Bounding an observable with 2-RDM conditions: 8 electrons in 6 orbitals of performic acid with its C–O3–O4 angle at 165°

Performic acid (CH₂O₃, SMILES O=COO, with its heavy atoms numbered from the left), with its C–O3–O4 angle set to 165°. Bond lengths in Å: O3–O4 1.40; O4–H6 0.98. We keep 8 electrons in 6 localized RHF/6-31G orbitals, and freeze the other 24. Filled in the mean field: 1 = σ(O4–H6), 2 = σ(O3–O4), 3 = sp(O4), 4 = p(O4). Empty: 5 = σ*(O3–O4), 6 = σ*(O4–H6).

H = Σ h_pq E_pq + ½ Σ (pq|rs)(E_pq E_rs − δ_qr E_ps), where E_pq = a_p†a_q + b_p†b_q, and a and b annihilate up and down electrons. Our bounds are for this finite model, defined by these rounded integrals, with h_pq = h_qp, (pq|rs) = (qp|rs) = (rs|pq) and all others zero. Repulsion integrals under 15 were replaced by their mean field. All energies are in millihartree.
h11 = −5242, h22 = −4385, h33 = −5334, h44 = −5055, h55 = −4320, h66 = −3625, h12 = −213, h13 = −368, h15 = 37, h16 = −927, h23 = −284, h25 = 863, h26 = −8, h35 = 54, h36 = 35, h56 = −42
(11|11) = 854, (11|22) = 459, (11|33) = 588, (11|44) = 668, (11|55) = 571, (11|66) = 701, (22|22) = 658, (22|33) = 486, (22|44) = 501, (22|55) = 657, (22|66) = 391, (33|33) = 910, (33|44) = 752, (33|55) = 630, (33|66) = 509, (44|44) = 804, (44|55) = 629, (44|66) = 548, (55|55) = 744, (55|66) = 477, (66|66) = 663
(12|12) = 22, (13|13) = 27, (14|14) = 61, (15|15) = 37, (16|16) = 181, (23|23) = 34, (24|24) = 22, (25|25) = 200, (34|34) = 119, (35|35) = 72, (36|36) = 40, (45|45) = 31, (46|46) = 24, (56|56) = 20
(11|13) = 42, (11|16) = 100, (11|25) = −151, (11|26) = 19, (11|35) = 18, (11|36) = 51, (22|12) = 31, (22|15) = −34, (22|16) = 93, (22|23) = 36, (22|25) = 50, (22|35) = −63, (22|36) = −15, (33|15) = 27, (33|16) = 172, (33|23) = 17, (33|25) = −182, (33|26) = −24, (33|36) = −60, (33|56) = 43, (44|12) = 16, (44|13) = 36, (44|16) = 177, (44|23) = 29, (44|25) = −173, (44|56) = 16, (55|12) = 25, (55|13) = 17, (55|15) = −25, (55|16) = 145, (55|23) = 34, (55|25) = −34, (55|35) = −49, (55|36) = −15, (66|13) = 15, (66|25) = −114, (66|26) = 18, (66|36) = 44
(12|15) = −27, (12|35) = −17, (12|56) = −16, (13|16) = 26, (13|35) = 22, (13|36) = 24, (14|34) = 50, (14|46) = 32, (15|26) = −15, (15|35) = 24, (15|56) = 23, (16|25) = −66, (16|36) = −18, (23|25) = −18, (23|35) = −46, (23|36) = −17, (24|34) = 22, (24|45) = −24, (34|45) = −19, (34|46) = 20, (35|36) = 24

We want two-sided bounds on A = n5 + n6, the number of electrons excited into σ*(O3–O4) and σ*(O4–H6), in the lowest singlet. Which conditions matter for it? The variational 2-RDM (two-electron reduced density matrix) lower bound, or bootstrap, is a semidefinite program. Its unknowns are the one- and two-body moments (expectation values), and it minimizes ⟨H⟩ under conditions that the true state meets. The moments that it finds, the minimizer, need not be those of any state. They can be taken real, and averaged over spin rotations and the changes of orbitals' signs that leave H unchanged. We start with the sum rules ⟨N⟩ = 8, ⟨E_pq N⟩ = 8⟨E_pq⟩ and ⟨S²⟩ = 0, and with ⟨O†O⟩ ≥ 0 for every O that removes two electrons (the P condition), adds two (Q) or moves one (G). To bound A, we minimize ⟨A⟩ or ⟨−A⟩ instead, with the ceiling ⟨H⟩ ≤ −23613.95, which is just above the energy of the trial state. At each step we try further conditions, going on to larger ones, up to a limit, if none gains much. We shortlist them by their results, and from that list keep the cheapest that narrows the range at least three quarters as much as the best. Tables also give the gain in the energy bound.

For orbital 1, say, α1 = a1†a1, β1 = b1†b1, α1′ = 1 − α1, n1 = E11, m1 = 2 − n1, S1 is its spin, and z1 and s1 project on zero and single occupation. A configuration lists the number of electrons in each orbital. We compare with a trial state, here the lowest singlet eigenvector, at −23613.961. Its main configurations, with their weights rounded down, are 222200 96.8%, 202220 1.4%, 022202 0.83%, 112211 0.24%, 121202 0.13%, 220220 0.11%. Numbers are computed in floating point unless they are called proved. Proved bounds are rounded outwards. Unproved energies and gains can be off by 1 in their last digit, as we round them so that they add up. Working uses the printed numbers, an expectation value given without working uses the unrounded moments, and a 0 may be a small number rounded.

The trial state has ⟨A⟩ = 0.0625. Adding λA to H, made Hermitian, would change its energy by λ⟨A⟩ − ½χλ² to second order, with χ = 0.154 per hartree. So actual states with a small extra energy g can shift ⟨A⟩ by about √(2χg). P, Q and G bound the energy by −23616.904, which is g = 2.954 below the ceiling, and that suggests a range of ±0.0302. Diagonalizing H + λA for all λ shows that actual singlet states within that g shift it by −0.0264 and +0.0341 at most.

Step 1. The range is 0.0399 to 0.1038, a width of 0.0639. We always look at the end that is further from the trial state's value. Here that is the upper end, the minimizer of ⟨−A⟩. We show a few of the moments, rounded, in units of 10⁻⁵. We mostly pick ones that differ a lot from the trial state's, or that A or a test below depends on.
moment | meaning | trial state | minimizer
m2 | holes in σ(O3–O4) | 3301 | 5298
n5 | electrons in σ*(O3–O4) | 3790 | 6248
n6 | electrons in σ*(O4–H6) | 2464 | 4128
z2 | σ(O3–O4) empty | 1482 | 2423
m2n5 | holes in σ(O3–O4) times electrons in σ*(O3–O4) | 6323 | 10355
E61 | an electron from σ(O4–H6) to σ*(O4–H6) | −2436 | −3577
E52² | a pair from σ(O3–O4) to σ*(O3–O4) | −24064 | −30128
Against the trial state, the minimizer changes the terms of H that move no electrons by +35.50. Among the others, it saves most on moving a pair from σ(O3–O4) to σ*(O3–O4) (−12.13), then a pair from σ(O4–H6) to σ*(O4–H6) (−8.63).
With K = n5 + n6 electrons excited, ⟨K(K − 1)⟩/⟨K⟩ would be 1 for double excitations alone. It is 1.03 in the trial state and 1.37 in the minimizer, whose excitations come in larger bunches.

In the first two steps we search separately for broken equations ⟨[H, E_pq]⟩ = 0, and may reserve a numbered test for one of them, even if other kinds of test promise more. To find the other numbered tests, we scan thousands of simple inequalities at the minimizer, and pick a few that it breaks, favouring short ones with a large estimated gain.

(1) An eigenstate's energy doesn't change to first order when σ(O4–H6) is rotated into σ*(O4–H6), so ⟨[H, E61]⟩ = 0. We write out the commutator's largest terms, with the moments as plain numbers, and add the others last.
⟨[H, E61]⟩ = ⟨1338 E61 − 100 E61² + 267 n5 − 186 m2 − 233 E52 + 235 E63 + 37 E61E52 + …⟩ = 1338(−0.03577) − 100(−0.23175) + 267(0.06248) − 186(0.05298) − 233(−0.0266) + 235(0.02207) + 37(0.10772) + (−2.792) ≈ −5.279, which is impossible.

(2) The spin of σ*(O4–H6) can couple to σ(O3–O4) only while that holds one electron, and S2·S6 is −¾ in a singlet and ¼ in a triplet. So S2·S6 ≤ ¼ s2.
⟨¼ s2 − S2·S6⟩ = ¼(451) − 162 ≈ −49, which is impossible. The trial state gives 25.8.

(3) X = α4′ + β5 − β2′ − β4′ takes integer values, so X(X − 1) ≥ 0.
⟨½X(X − 1)⟩ = ⟨β2′ + β4′ − β2′α4′ + β2′β4′ − β2′β5 − α4′β4′ + α4′β5 − β4′β5⟩ = 2649 + 211 − 68 + 48 − 2643 − 200 + 187 − 202 = −18, which is impossible. The trial state gives 18.4.

Erdahl's T1 condition is ⟨O†O + OO†⟩ ≥ 0 for any sum O of products of three annihilators. The three-body terms cancel. Braces limit O to some orbitals. Three sets in braces give the orbitals for each of O's three factors. Doublet or quartet limits O to that spin. We can ask that a few orbitals have a positive reduced density matrix, with only the electron numbers and spins that the other orbitals can complete. Its higher moments are new unknowns, shared with any other condition on those orbitals. The Brillouin conditions are ⟨[H, E_pq]⟩ = 0, which holds in any eigenstate.
A condition's cost is its number of Lagrange multipliers: one for an equation or inequality, and r(r + 1)/2 for each spin block with r rows, which makes 2034 for P, Q and G.
To search for good orbitals for a type of condition, we estimate the gains of many choices for the end that we look at, solve with up to three of the most promising, and list the best for that end. Other candidates may just take the orbitals of a numbered test. In all we solve with 18 conditions, and list 10.
condition | cost | energy gain | least ⟨A⟩ | greatest ⟨A⟩ | width
(3) alone | 1 | 0.006 | 0.0399 | 0.1036 | 0.0637
(1) alone | 1 | 0.000 | 0.0399 | 0.1037 | 0.0638
density matrix of {2,6} | 15 | 0.036 | 0.0400 | 0.1036 | 0.0636
Brillouin conditions | 15 | 0.000 | 0.0399 | 0.1036 | 0.0637
(2) for every choice of orbitals | 30 | 0.054 | 0.0401 | 0.1034 | 0.0633
T1 on {2}{1,6}{3,6} | 34 | 0.019 | 0.0399 | 0.1036 | 0.0637
T1 on {1,3,6} | 37 | 0.027 | 0.0399 | 0.1036 | 0.0637
quartet T1 on {1,2,3,4,5} | 55 | 0.000 | 0.0399 | 0.1038 | 0.0639
density matrix of {1,2,6} | 91 | 0.625 | 0.0422 | 0.0992 | 0.0570
density matrix of {2,4,5} | 91 | 0.072 | 0.0400 | 0.1028 | 0.0628
The Brillouin conditions close 0% of the energy gap, and under 1% of the range. We keep the density matrix of {1,2,6}.

Step 2. We look at the upper end, the minimizer of ⟨−A⟩.
moment | meaning | trial state | minimizer
n5 | electrons in σ*(O3–O4) | 3790 | 5913
n6 | electrons in σ*(O4–H6) | 2464 | 4009
z2 | σ(O3–O4) empty | 1482 | 2294
z4 | p(O4) empty | 72 | 202
E52² | a pair from σ(O3–O4) to σ*(O3–O4) | −24064 | −29450
⟨K(K − 1)⟩/⟨K⟩ is 1.39, against 1.03 in the trial state.

T2 is like T1, but for products of a creator followed by two annihilators.
(4) This tests the amplitude for moving two electrons from σ(O4–H6) and σ*(O3–O4) to σ(O3–O4) and σ*(O4–H6) with the T2 operators u = b2†a2a6, v = b1†a1a6 and w = b2†a1a5, writing (u,v) for ⟨u†v + vu†⟩.
(u,u) = ⟨α2β2′α6 + α2′β2α6′⟩ = ⟨α2′ − α2′β2′ − α2′α6 + β2′α6⟩ = 2513 − 2294 − 433 + 458 = 244
(v,v) = ⟨α1β1′α6 + α1′β1α6′⟩ = ⟨α1′ − α1′β1′ − α1′α6 + β1′α6⟩ = 1673 − 1380 − 1650 + 1515 = 158
(w,w) = ⟨α1β2′α5 + α1′β2α5′⟩ = ⟨α1′ − α1′β2′ − α1′α5 + β2′α5⟩ = 1673 − 371 − 402 + 2406 = 3306
(u,v) = ⟨−a1†b2†b1a2⟩ = −99
(u,w) = ⟨a2†a6†a5a1⟩ = 1009
(v,w) = ⟨−a6†b2†b1a5⟩ = −661
For O = 5u − 3v − 2w, (O,O) = 25(244) + 9(158) + 4(3306) − 30(−99) − 20(1009) + 12(−661) = −4396, which is impossible. The trial state gives 2964.

(5) W = S4·S5 − S1·S4 vanishes unless p(O4) has an unpaired electron. If only orbital 5 has one too, W ≥ −¾, and if only 1 has, W ≥ −¼. If both have, W is 0 in the quartet and ±½√3 in the doublets. So, rounding down, W ≥ −⅞ s4.
⟨⅞ s4 + S4·S5 − S1·S4⟩ = ⅞(18) + (−30) − 14 = −28.25, which is impossible. The trial state gives 0.

We solve with 29 conditions, and list 10. From a long list like this one we also drop some at random, but never the best of all for that end.
condition | cost | energy gain | least ⟨A⟩ | greatest ⟨A⟩ | width
(4) alone | 1 | 0.192 | 0.0431 | 0.0981 | 0.0550
Brillouin conditions | 15 | 0.007 | 0.0423 | 0.0991 | 0.0568
T1 on {1,3,6} | 37 | 0.003 | 0.0422 | 0.0992 | 0.0570
(5) for every choice of orbitals | 120 | 0.006 | 0.0422 | 0.0992 | 0.0570
T2 on {1,2}†{1,2}{5,6} | 172 | 0.226 | 0.0434 | 0.0979 | 0.0545
T1 on {6}{1,2,3,6}{1,3,5,6} | 192 | 0.042 | 0.0423 | 0.0985 | 0.0562
density matrices of {1,2,3}, {1,2,5}, {1,3,4} and {2,4,5} | 364 | 0.607 | 0.0450 | 0.0938 | 0.0488
density matrix of {1,2,5,6} | 507 | 1.501 | 0.0494 | 0.0825 | 0.0331
T1 on {1,2,3,5,6} | 875 | 0.647 | 0.0451 | 0.0932 | 0.0481
T2 on {1,2,3,5}†{1,2}{1,5,6} | 1200 | 0.775 | 0.0456 | 0.0919 | 0.0463
We keep the density matrix of {1,2,5,6}.

Step 3. We look at the upper end, the minimizer of ⟨−A⟩.
moment | meaning | trial state | minimizer
m2 | holes in σ(O3–O4) | 3301 | 4265
n5 | electrons in σ*(O3–O4) | 3790 | 5018
n6 | electrons in σ*(O4–H6) | 2464 | 3231
z4 | p(O4) empty | 72 | 127
E52² | a pair from σ(O3–O4) to σ*(O3–O4) | −24064 | −27131

(6) The spin of σ(O4–H6) can couple to p(O4) only while that holds one electron. So S1·S4 ≤ ¼ s4.
⟨¼ s4 − S1·S4⟩ = ¼(8) − 12 = −10, which is impossible. The trial state gives 0.

(7) The spin of p(O4) can't pair fully with σ(O3–O4), σ*(O3–O4) and σ*(O4–H6) at once. They have spin j ≤ 3/2, and its product with a spin ½ is at least −(j + 1)/2. So S4·(S2 + S5 + S6) ≥ −(5/4) s4.
⟨(5/4) s4 + S2·S4 + S4·S5 + S4·S6⟩ = (5/4)(8) + (−3) + (−13) + (−7) = −13, which is impossible. The trial state gives 0.

T2′ extends T2 by letting each of its two squares add its own single annihilators, on any of the same orbitals, to O. A triangle inequality says that the probabilities of an occupation pattern on three spin orbitals and of its opposite have a nonnegative sum.
We solve with 33 conditions, and list 10.
condition | cost | energy gain | least ⟨A⟩ | greatest ⟨A⟩ | width
(6) alone | 1 | 0.007 | 0.0494 | 0.0824 | 0.0330
(7) alone | 1 | 0.006 | 0.0494 | 0.0824 | 0.0330
Brillouin conditions | 15 | 0.010 | 0.0495 | 0.0823 | 0.0328
T2′ on {1,4} | 81 | 0.006 | 0.0494 | 0.0824 | 0.0330
density matrices of {1,2,3}, {1,2,4}, {2,3,4} and {2,4,5} | 364 | 0.250 | 0.0515 | 0.0789 | 0.0274
all triangle inequalities | 440 | 0.004 | 0.0494 | 0.0824 | 0.0330
T2 on {2,3}†{1,3,6}{2,5,6} | 731 | 0.091 | 0.0502 | 0.0814 | 0.0312
T1 on {1,2,3,5,6} | 875 | 0.167 | 0.0507 | 0.0800 | 0.0293
T2′ on {1,2,3}†{1,5}{1,2,5,6} | 1201 | 0.256 | 0.0513 | 0.0787 | 0.0274
quartet T2 on {1,2,3,5,6} | 1275 | 0.654 | 0.0561 | 0.0709 | 0.0148
We keep quartet T2 on {1,2,3,5,6}.

For comparison, we add whole conditions to P, Q and G in place of ours.
condition | cost | energy gap | width | width with the Brillouin conditions too
all of T1 | 2695 | 1.549 | 0.0456 | 0.0454
all of T2′ | 30201 | 0.031 | 0.0072 | 0.0072

For the conditions that we kept, the Lagrange multipliers write A and −A as constants plus terms with nonnegative expectation values (sum-of-squares certificates, too long to print). Rounding them and the trial state, checking in exact arithmetic and rounding the result outwards proves 0.0560 ≤ ⟨A⟩ ≤ 0.0709.